Dicke model of 2 qubits with a direct dipole coupling

N = 2 qubits with Pauli matrices X, Y, Z couple to an untruncated mode through q = a + a† and y = ΣXᵢ/√N. In units of a's quantum,
H = a†a + ΣZᵢ + 0.3qy + 0.5y².
Enclose the ground energy E over all spin sectors, and ⟨q²⟩.

Bounds and percentage ranges are rounded outwards (lower ends down, upper ends up). Gaps and percentage errors come from the printed numbers.

With |A|² = A†A, a†a = |a − a†|²/4 + q²/4 − 1/2, so the commuting coordinates x = (q, y) have the potential xᵀKx/4, with K = [1, 0.6; 0.6, 2]. The qubits' splitting is Δ = 2. If their total spin were an oscillator (Holstein–Primakoff), the squared frequencies would be the eigenvalues of diag(1, 2)(K + diag(0, 2)), so z² − 9z + 7.28 = 0 and z ≈ 0.899, 8.10. The unrounded roots estimate E as (Σ√z − 3)/2 − 2 ≈ −1.60288. A product state with ⟨X⟩ = 0, and each mode in its best Gaussian state, gives E ≤ −1.50000. Ritz's method on 243 permutation-symmetric states about it gives E ≤ −1.58132, a gain of C ≈ 0.0813.

From below, subtract |A|²/4 for one operator A on each mode and each qubit, as if the ground state were a Gaussian in x.
For a: A = (a − a†) + 0.97q + 0.18y. Its commutator leaves (0.97 − 1)/2 = −0.015.
For a qubit: A = −icY + 1.1(X − y/√2) + (0.24q + 1.78y)/√2. Its own X has the weight 1.1 + (1.78 − 1.1)/2 = 1.44, so c = 2/1.44 ≈ 1.38889 makes the commutator supply Z. In the sum over the group, Σ(X − y/√N)² = N − y² and its cross terms cancel, so the group costs 2(c² + 1.1²)/4 ≤ 1.56951.
Let W's rows be the linear forms in x that end each A. What is left of K is
K + diag(0, 1.1²) − WᵀW = [0.0015, −0.0018; −0.0018, 0.0092].
That is positive semidefinite, with the nonzero pivots 0.0015, 0.0070, so E ≥ −0.015 − 1.56951 = −1.58451.

With more digits, and with parts of W left out:
restriction | lower bound | gap/C | time
no x in the mode's A (adiabatic) | −2.062 | 5.9 | 10 ms
W diagonal | −1.852 | 3.3 | 10 ms
no q in the qubits' A | −1.632 | 0.62 | 10 ms
no y in the mode's A | −1.5906 | 0.11 | 10 ms
no restriction | −1.58220 | 0.011 | 10 ms
The oscillator estimate is too low by 25% to 27% of C.

Re-optimized squares give H + 0.05q² ≥ −1.53206 and H − 0.05q² ≥ −1.63836. Subtracting E ≤ −1.58132 and dividing shows 0.9852 ≤ ⟨q²⟩ ≤ 1.1408 in the ground state, where a's vacuum has 1.

With one thing changed, and C taken afresh in each row:
change | product state's energy (⟨X⟩ = 0) | oscillator estimate | E | gap/C
mode–qubit couplings × 0.25 | −1.500000 | −1.586827 | [−1.562805, −1.562751] | 8.6e-4
× 0.5 | −1.50000 | −1.58997 | [−1.56659, −1.56637] | 0.0033
× 0.75 | −1.50000 | −1.59528 | [−1.57300, −1.57251] | 0.0068
× 1.5 | −1.5000 | −1.6257 | [−1.6101, −1.6080] | 0.019
× 2 | −1.5000 | −1.6611 | [−1.6542, −1.6499] | 0.029
each N × 4 | −7.50000 | −7.60288 | [−7.59866, −7.59814] | 0.0053
each N × 20 | −39.50000 | −39.60288 | [−39.60208, −39.60196] | 0.0012